Weighted clusters for the spin-1/2 Heisenberg model in a field on a modulated dice lattice, J = (0.4, 1), h = 1.5

Spins 1/2 sit on an infinite dice lattice with a periodic pattern of couplings. Its 2D cell has three sites (A, B1, B2), and B1(0,−1) is B1 shifted by (0,−1) cells. Each cell's six bonds form two symmetry classes:
class 1, J₁ = 0.4: A–B1, A–B2 (making three-site paths)
class 2, J₂ = 1: A–B1(0,−1), A–B1(1,−1), A–B2(0,1), A–B2(−1,1) (making one-dimensional strands)
H = Σ J Sᵢ·Sⱼ − h Σ Sᶻᵢ counts each bond once, with h = 1.5 and ħ = 1. Bound the ground-state energy per site, e.

Bounds are rounded outwards (lower ones down, upper ones up), and the levels in the term-by-term sum down. Unless stated otherwise, gaps and percentages come from the printed numbers.

Let c₁, c₂ be the means of ⟨S·S⟩ over each class and m(A), m(B) those of ⟨Sᶻ⟩ over each letter's sites. Then e = (4/15)c₁ + (4/3)c₂ − 0.5 m(A) − m(B). Let each bond take the field 0.3125 |J| from an A site and 0.625 |J| from a B site. One bond splits by its total Sᶻ, with levels −0.1 ± √(0.2² + 0.0625²), −0.0875, 0.2875 in class 1; −0.25 ± √(0.5² + 0.15625²), −0.21875, 0.71875 in class 2. Term by term, e ≥ −(2/3) × 0.3096 − (4/3) × 0.7739 > −1.2383.

Any state bounds e from above. These repeat a unit along the given cell vectors, perhaps with commuting or disjoint gates on top, so that interval arithmetic can evaluate them on the infinite lattice.
optimized unit | repeated by | e ≤
three unentangled spins | (1,0) (0,1) | −0.6562
three spins with 6 commuting gates exp(−iθSᶻSᶻ), one a bond, in local axes | (1,0) (0,1) | −0.7620
one 15-site cluster | (2,−3) (1,1) | −0.7595
one 12-site cluster joined by two 4-site gates | (2,−2) (1,1) | −0.7719

For Anderson's cluster bound, spread one cell's total couplings, 0.8 for c₁, 4 for c₂, −1.5 for m(A) and −3 for m(B), over the matching terms in a cluster, to make an operator W. Averaged over its symmetry copies, ⟨W⟩ = 3e in the ground state, so e ≥ λ/3 for its lowest eigenvalue λ. The weights can be tuned, and other terms added with weights that cancel over equivalent places, since neither changes that average. These are six of 50 clusters tried with tuned weights, each the best trade-off of bound and simplicity in its size range, except V, picked as a weaker contrast:
I, B1 with its three neighbours and one further site: B1, A, A(0,1), A(−1,1), B2(−1,2)
II, B1 with its three neighbours and three further sites: B1, A, A(0,1), A(−1,1), B2(−1,2), B2(0,2), B2(−2,2)
III, a class-2 bond with six of its seven neighbours and one further site: A, B1(0,−1), B2, A(0,−1), B2(−1,1), A(−1,0), B1(1,−1), B2(0,1), B2(−1,0)
IV, a class-1 bond with six of its seven neighbours and four further sites: A, B1, B2(0,1), B2(−1,1), A(0,1), A(−1,1), B1(0,−1), B1(1,−1), A(1,0), A(−1,0), B1(1,0), B1(−1,0)
V, a class-2 square with six of its ten neighbours and two further sites: A, B1(0,−1), A(−1,0), B2(−1,1), A(0,−1), A(−1,1), B2(0,−1), B1(−1,1), B1, B2, B1(−1,0), B2(−1,0)
VI, A with its six neighbours and seven further sites: A, B1, B1(0,−1), B1(1,−1), B2, B2(0,1), B2(−1,1), A(0,−1), A(1,−1), A(0,1), A(−1,1), B1(1,−2), A(1,0), A(−1,0)

The table has certified lower bounds on e, with the number of free weights in brackets. The gap is from a row's best bound to the best trial state's energy, relative to that energy's magnitude, 0.7719.
cluster | sites | bonds by class | equal weights | tuned weights | added pair terms | added three-site terms | gap | seconds
I | 5 | 1+4 | −0.8786 | −0.8188 (3) | −0.8178 (5) | −0.8175 (9) | 5.9% | 0.2
II | 7 | 1+6 | −0.8921 | −0.8115 (5) | −0.8100 (9) | −0.8091 (15) | 4.8% | 0.5
III | 9 | 3+8 | −0.8619 | −0.8045 (16) | −0.7980 (58) | −0.7967 (215) | 3.2% | 37
IV | 12 | 5+12 | −0.8268 | −0.7936 (12) | −0.7880 (46) | not run | 2.1% | 5
V | 12 | 8+8 | −0.9342 | −0.8142 (6) | −0.8134 (18) | −0.8127 (58) | 5.3% | 21
VI | 14 | 6+14 | −0.8261 | −0.7894 (16) | −0.7842 (74) | not run | 1.6% | 34
On VI, tuned weights close 68% of the gap from −0.8261 and added pair terms 9.6%. The 9 sites of III beat the 12 of V by 0.016.

Number the sites of IV from 1 to 12. Each row's terms share its weight evenly.
for | terms | equal weight | mean in a ground state of that W | tuned weight
c₁ | 1–2 | 0.16 | −0.222 | 0.25
c₁ | 3–5, 4–6 | 0.32 | −0.244 | 0.55
c₁ | 9–11, 10–12 | 0.32 | −0.254 | 0
c₂ | 1–3, 1–4 | 2/3 | −0.342 | 1.57
c₂ | 1–7, 1–8 | 2/3 | −0.349 | 0.74
c₂ | 2–5, 2–6 | 2/3 | −0.382 | 0.38
c₂ | 3–9, 4–10 | 2/3 | −0.435 | 1.01
c₂ | 5–11, 6–12 | 2/3 | −0.502 | 0.05
c₂ | 7–10, 8–9 | 2/3 | −0.456 | 0.25
m(A) | 1 | −0.3 | −0.342 | −0.62
m(A) | 5, 6 | −0.6 | −0.329 | −0.33
m(A) | 9, 10 | −0.6 | −0.328 | −0.55
m(B) | 2 | −3/7 | 0.384 | −0.36
m(B) | 3, 4 | −6/7 | 0.378 | −2.14
m(B) | 7, 8 | −6/7 | 0.377 | −0.47
m(B) | 11, 12 | −6/7 | 0.382 | −0.03
Equal weights let c₂ be −0.502 on 5–11 but −0.342 on the equivalent 1–3. Tuning gives these two terms the weights 0.025 and 0.79, and both means become −0.354 in a mixture of the tuned W's lowest states. For total Sᶻ = 0, 1, 2, 3, 4, W's lowest levels are −2.3542, −2.3803, −2.3814, −2.3403, −2.2328, and no other sector goes below the least of them. With these rounded weights, interval Cholesky factorization proves W ≥ −2.3815, so e ≥ −0.7939. The table's −0.7936 comes from a separate certificate, with the weights tuned to seven decimals.

That optimum still tells apart operators that the lattice makes equivalent. Added terms equalize the sets (a), (b) and (c) in turn, each the best of up to four tried, using four of the 34 further free weights.
set | added terms | mean just before its turn | weight
(a) | SˣSˣ + SʸSʸ on 1–5, 1–6 | 0.096 | −0.29
(a) | SˣSˣ + SʸSʸ on 5–9, 6–10 | 0.145 | 0.29
(b) | SˣSˣ + SʸSʸ on 2–11, 2–12 | 0.074 | 0.02
(b) | SˣSˣ + SʸSʸ on 3–4 | 0.057 | −0.28
(b) | SˣSˣ + SʸSʸ on 7–8 | 0.073 | 0.26
(c) | SˣSˣ + SʸSʸ on 1–9, 1–10 | 0.106 | −0.04
(c) | SˣSˣ + SʸSʸ on 5–6 | 0.143 | 0.04
The 16 earlier weights are now 0.2, 0.59, 0.01, 1.67, 0.81, 0.25, 1.12, 0.01, 0.14, −0.52, −0.36, −0.62, −0.27, −2.47, −0.25, −0.01. With this rounding, W ≥ −2.3672, so e ≥ −0.7891, a gain of 0.0048. With unrounded weights, the three steps bring 76%, 19% and 5% of the gain. The table's −0.7880 comes from a separate certificate, with all 46 free weights tuned to seven decimals.

The best lower bound is the table's entry for VI with added pair terms, whose certificate isn't printed. So −0.7842 ≤ e ≤ −0.7719, which is 0.1157 to 0.1280 below the unentangled state's −0.6562. Diagonalizing 12 sites with periods (2,0) (1,−2) gives an uncertified −0.7935, which the lower bound rules out for the infinite lattice.
uncertified mean | optimum of cluster VI | best trial state | difference × coefficient in e
c₁ | −0.2214 | −0.1669 | 0.0145
c₂ | −0.3522 | −0.3580 | −0.0077
m(A) | −0.3129 | −0.3660 | 0.0266
m(B) | 0.4119 | 0.4330 | −0.0211
The last column adds up to 0.0123, which is cluster VI's gap.

Retuning cluster IV, without added terms, at other values of h gives these bounds, beside its uncertified means:
h | e ≥ | c₁ | c₂ | m(A) | m(B)
0 | −0.5602 | −0.31 | −0.36 | 0.00 | 0.00
0.5 | −0.6305 | −0.28 | −0.36 | −0.29 | 0.38
1 | −0.7107 | −0.26 | −0.36 | −0.30 | 0.39
2 | −0.8874 | −0.22 | −0.31 | −0.14 | 0.39
2.5 | −1.0087 | −0.15 | −0.21 | 0.04 | 0.40
3.5 | −1.3575 | 0.08 | 0.08 | 0.35 | 0.46
Used as a trial state at another h, the original ground state has energy e + (−(1/3)m(A) − (2/3)m(B))(h − 1.5), which can't be below that row's bound. Since e ≤ −0.7719, h = 2 gives (1/3)m(A) + (2/3)m(B) ≤ (−0.8874 + 0.7719)/(−0.5) ≤ 0.231 and h = 0.5 gives (1/3)m(A) + (2/3)m(B) ≥ (−0.6305 + 0.7719)/1 ≥ 0.141.